A Delsarte–Yudin test of the harmonic frame {0, 1, 3, 6} modulo 9 as a ground state of 1/r on ℂP³

N = 9 pure states of a system with 4 levels act as classical particles. Unit vectors x and y have the distance r = √(1 − |⟨x,y⟩|²). The energy E sums 1/r over all 36 pairs, and E₀ is its minimum. The candidate is the states with amplitudes ω^(ja)/√4, where ω = exp(2πi/9), a runs over 0, 1, 3, 6, and j = 0, …, 8.

Bounds are rounded outwards (lower ones down, upper ones up). Unlike other decimals, differences from a bound (also as percentages) use its printed value.

Among the a, the differences 1, 2, …, 4 modulo 9 occur 1, 1, 3, 1 times. So |Σ ω^(ja)|² = 1, 1, 7, 1 for j = 1, …, 4, and dividing by 16 gives the squared overlaps.

With t = |⟨x,y⟩|², a pair has f(t) = 1/(1 − t)^(1/2). The zonal polynomials of ℂP³ are P₁ = (4t − 1)/3, P₂ = (15t² − 10t + 1)/6, P₃ = (56t³ − 63t² + 18t − 1)/10, … Decimals are calculated from unrounded values, and then rounded.
t | partners n | f | P₁ | P₂ | P₃
1/16 | 6 | 1.032796 | −1/4 | 37/512 | −11/1024
7/16 | 2 | 1.333333 | 1/4 | −43/512 | −253/5120
So E/N = ½ Σ n f = 4.43172. The candidate's structure factors S_k = 1 + Σ n P_k are S₁ = 0, S₂ = 81/64, S₃ = 1071/1280, so it's a 1-design. Any configuration's S_k are sums of squares, and for h = Σ c_k P_k,
2E/N = 9c₀ − h(1) + Σ n (f − h) + Σ_(k≥1) c_k S_k.
A bound needs h ≤ f and c₁, c₂, … ≥ 0.

Interpolating f at its own 1/16, 1/16, 7/16, 7/16 gives Newton coefficients 1.032796, 0.5508243, 0.6682927, 0.946783, and h = 1.190964 + 0.7642592 P₁ + 0.4803433 P₂ + 0.1690684 P₃. It proves E₀/N ≥ 4.0570, and misses the candidate by (c₂S₂ + c₃S₃)/2 ≈ 0.375.

With S₁ = 0 the 8 partners have the mean t = 5/32, so Jensen's inequality suggests a tangent there. At t = 5/32, f = 1.088662 and f′ = 0.6451331, so the tangent is h = 1.149143 + 0.4838498 P₁. The slack f − h = (t − 5/32)² f⁽²⁾(ξ)/2 is nonnegative, like every derivative of f. Hence E₀/N ≥ (9c₀ − h(1))/2 ≈ (9 × 1.149143 − 1.632993)/2, and
4.3546 ≤ E₀/N ≤ 4.4318.

These bounds differ by 0.0772, which is 21% of the 0.368 saved over random positions. Of the slack, 18.0% comes from t = 1/16 and 82.0% from t = 7/16. The candidate is not a ground state: numerical descent reaches a verified E/N ≤ 4.3563, which is below the candidate's E/N by 0.0754, or 98% of the gap. So 4.3546 ≤ E₀/N ≤ 4.3563.